Driven Jaynes–Cummings model: lowest level of a sector

A doublet (σz = ±1, σ₊ = σ₋† = |↑⟩⟨↓|) couples to an untruncated oscillator a. In units of a's quantum,
H = a†a + 0.25σz + (aσ₊ + a†σ₋) + 0.5(σ₊ + σ₋).
Enclose the lowest energy E among the states that H connects to |0,↓⟩ (no quanta).

Bounds, which may include a small safety margin, are rounded outwards (lower ones down, upper ones up). Gaps, misses and percentage errors come from the printed numbers.

aσ₊ annihilates |0,↓⟩, and σ₊ and a†σ₋ alternately generate |0,↓⟩, |0,↑⟩, |1,↓⟩, |1,↑⟩, |2,↓⟩, …. In this chain d(n) = ⟨n|H|n⟩ and β(n) = ⟨n−1|H|n⟩², counting sites from 0.
|j,↓⟩: d(2j) = j − 0.25, β(2j) = j.
|j,↑⟩: d(2j+1) = j + 0.25, β(2j+1) = 0.25.
Thus d = −0.25, 0.25, 0.75, 1.25, 1.75, 2.25, 2.75, 3.25, … and β = 0, 0.25, 1, 0.25, 2, 0.25, 3, 0.25, ….

For any weight q > 0, a link can lower the energy by at most qψ(n)² + (β/q)ψ(n−1)², by a completed square. So H ≥ diag R, with R(n) = d(n) − q(n) − β(n+1)/q(n+1) and q(0) = 0. The weights q(2j) = j and q(2j+1) = 0.4 give
R(2j) = j − 0.25 − j − 0.625 = −0.875,
R(2j+1) = j + 0.25 − 0.4 − 1 = j − 1.15.
So R = −0.875, −1.15, −0.875, −0.15, −0.875, … and E ≥ R(1) = −1.15.

Now keep sites 0 to 6 exact. For the tail, q(2j) = 0.8j and q(2j+1) = 0.8 give
R(2j) = j − 0.25 − 0.8j − 0.3125 = 0.2j − 0.5625,
R(2j+1) = j + 0.25 − 0.8 − 1.25 = j − 1.8.
Beyond site 6, R(n) ≥ R(8) = 0.2375 ≥ x = −0.863, so there the pivots of H − x, eliminated inwards by p(n) = d(n) − x − β(n+1)/p(n+1), are at least q(n). From q(7) = 0.8, rounding down:
p(6): 3.613 − 0.25/0.8 → 3.3
p(5): 3.113 − 3/3.3 → 2.203
p(4): 2.613 − 0.25/2.203 → 2.499
p(3): 2.113 − 2/2.499 → 1.312
p(2): 1.613 − 0.25/1.312 → 1.422
p(1): 1.113 − 1/1.422 → 0.409
p(0): 0.613 − 0.25/0.409 → 0.001
All are positive, so E ≥ −0.863. The state ψ = (16, −20, 14, −5, 3, −1) has Σψ² = 887 and Σdψ² = −64 + 100 + 147 + 31.25 + 15.75 + 2.25 = 232.25, and the links subtract 2(320√0.25 + 280√1 + 70√0.25 + 15√2 + 3√0.25) ≥ 995.42, so ⟨H⟩ ≤ (232.25 − 995.42)/887 ≤ −0.86.

The coupling lowers the level by S = d(0) − E ≈ 0.612. Each row is a separate certificate, whose pivots keep more digits than the worked ones.
last site kept | lower (pivots) | upper (chain cut there) | gap/S | time
1 | −1.26 | −0.55 | 1.2 | 3 ms
2 | −0.892 | −0.822 | 0.11 | 2 ms
4 | −0.8644 | −0.8609 | 0.0057 | 3 ms
5 | −0.86224 | −0.86168 | 9.2e-4 | 3 ms
7 | −0.8619870 | −0.8619837 | 5.4e-6 | 3 ms
9 | −0.8619857106 | −0.8619857018 | 1.4e-8 | 3 ms

The bound −1.15 misses by 47% of S, of which 62% is ⟨R⟩ − R(1) and 38% the dropped squares. Uncertified, ⟨a†a⟩ ≈ 0.273 and ⟨σz⟩ ≈ −0.050.

Second-order perturbation theory about site 0 gives −0.25 − 0.25/0.5 ≈ −0.750, which is too high by 18% of S. Fourth order adds (0.25/0.5²)(0.25/0.5 − 1/1) ≈ −0.500, and the sum, −1.250, is too low by 63% of S.

With the couplings scaled by λ, new round weights, and the miss and S taken from each row's upper bound:
λ | bound from the least R | E | its miss/S
0.25 | −0.3125 | [−0.2832, −0.2831] | 89%
0.5 | −0.500 | [−0.399, −0.398] | 69%
1.5 | −2.300 | [−1.482, −1.481] | 67%
2 | −4.07 | [−2.21, −2.20] | 96%
3 | −9.05 | [−4.01, −4.00] | 135%